Quantum Max Cut on a polyhedron of 6 triangles, 3 quadrilaterals and 1 hexagon, with weights

On 10 qubits, hᵢⱼ = (1 − SWAPᵢⱼ)/2 projects on a singlet. Bound the top eigenvalue λ of Σ w hᵢⱼ over the 18 edges:
w = 2 on 1–2, 1–7, 2–3, 2–4, 2–6, 3–10, 4–10, 6–7, 7–8, 7–9, 8–10, 9–10
w = 1 on 1–6, 3–4, 4–5, 5–6, 5–8, 8–9

Bounds are rounded outwards (lower ones down, upper ones up). Percentages come from the printed bounds, and the share of λ that the matching achieves is rounded down.

Any state's score bounds λ from below. A maximum cut, {1,3,4,6,8,9} | {2,5,7,10}, misses 1–6, 3–4, 8–9, and scores 27/2 as a product state. Singlets on the matching 1–6, 2–4, 3–10, 5–8, 7–9 leave 1/4 on the other edges, and score 8 + 22/4 = 13.5.

From above, a star of d edges has Σh ≤ (d+1)/2, so the positive parts of 2⟨h⟩ − 1 form a fractional matching. Its dual, yᵢ + yⱼ ≥ w with y = 3/2 on {2,7,10} and 1/2 on {1,3,4,5,6,8,9}, gives λ ≤ (30 + 8)/2 = 19.

Squares of Hermitian operators are nonnegative, and expand by h² = h and {hᵢⱼ, hᵢₖ} = (hᵢⱼ + hᵢₖ − hⱼₖ)/2. Images are under the 6 symmetries generated by (1 3)(4 6)(7 10) and (1 9)(2 10)(6 8).
  (7 − 3(h₁,₂ + h₂,₃ + h₂,₄ + h₂,₆))² = 49 − 19.5(h₁,₂ + h₂,₃ + h₂,₄ + h₂,₆) − 4.5(h₁,₃ + h₁,₄ + h₁,₆ + h₃,₄ + h₃,₆ + h₄,₆), weight 12, 3 images
  (2 − (h₄,₅ + h₅,₆ + h₅,₈))² = 4 − 2(h₄,₅ + h₅,₆ + h₅,₈) − 0.5(h₄,₆ + h₄,₈ + h₆,₈), weight 60
  (3 − 2(h₁,₂ + h₁,₆ + h₂,₆))² = 9 − 6(h₁,₂ + h₁,₆ + h₂,₆), weight 1, 6 images
The weighted sum is ≥ 0, with constant 3×12×49 + 60×4 + 6×9 = 2058. Dropping non-edges, each coefficient of −h should reach 120w:
  1–2, 1–7, 2–3, 3–10, 7–9, 9–10: 12×19.5 + 6 = 240
  1–6, 3–4, 8–9: 2×12×4.5 + 2×6 = 120
  2–4, 2–6, 4–10, 6–7, 7–8, 8–10: 12×19.5 + 6 = 240
  4–5, 5–6, 5–8: 60×2 = 120
So λ ≤ 2058/120 = 17.15.

Diagonalization certifies 16.65008 ≤ λ ≤ 16.65009. Measured from the lower end, the stars are 14% off and these squares 3.0%. At level k of a hierarchy, a semidefinite program finds the best sum of squares of degree-k polynomials in Paulis or swaps:
  Pauli level 1 (12 moments): λ ≤ 25.5001, 53% off
  swap level 1 (132 moments): λ ≤ 16.7598, 0.66% off
  Pauli level 2 (132 moments, 0.1 s): λ ≤ 16.7319, 0.49% off
  swap level 1 plus products of two edges (559 moments, 1 s): λ ≤ 16.65009, <0.001% off

Uncertified ⟨h⟩ at swap level 1 (in brackets, the top eigenstate), for one edge of each symmetry class: 0.62 (0.62) on 1–2, 0.03 (0.02) on 1–6, 0.60 (0.60) on 2–4, 0.65 (0.65) on 4–5.

Total spin 5 scores 0. For each lower total spin S, the top eigenvalue, and its bound from swap level 1 with ⟨hS²⟩ = S(S+1)⟨h⟩ imposed:
  S = 4, irrep [9,1], dimension 10 − 1 = 9: x/2 ≈ 6.129, where x³ − 22x² + 139x − 240 = 0; bound 6.129
  S = 3, irrep [8,2], dimension 45 − 10 = 35: 11.358; bound 11.527
  S = 2, irrep [7,3], dimension 120 − 45 = 75: 15.065; bound 15.215
  S = 1, irrep [6,4], dimension 210 − 120 = 90: 16.650; bound 16.757
  S = 0, irrep [5,5], dimension 252 − 210 = 42: 15.454; bound 15.834
Only S = 1 has a bound reaching λ.

By the printed squares alone, the matching achieves 13.5/17.15 ≥ 78.7% of λ.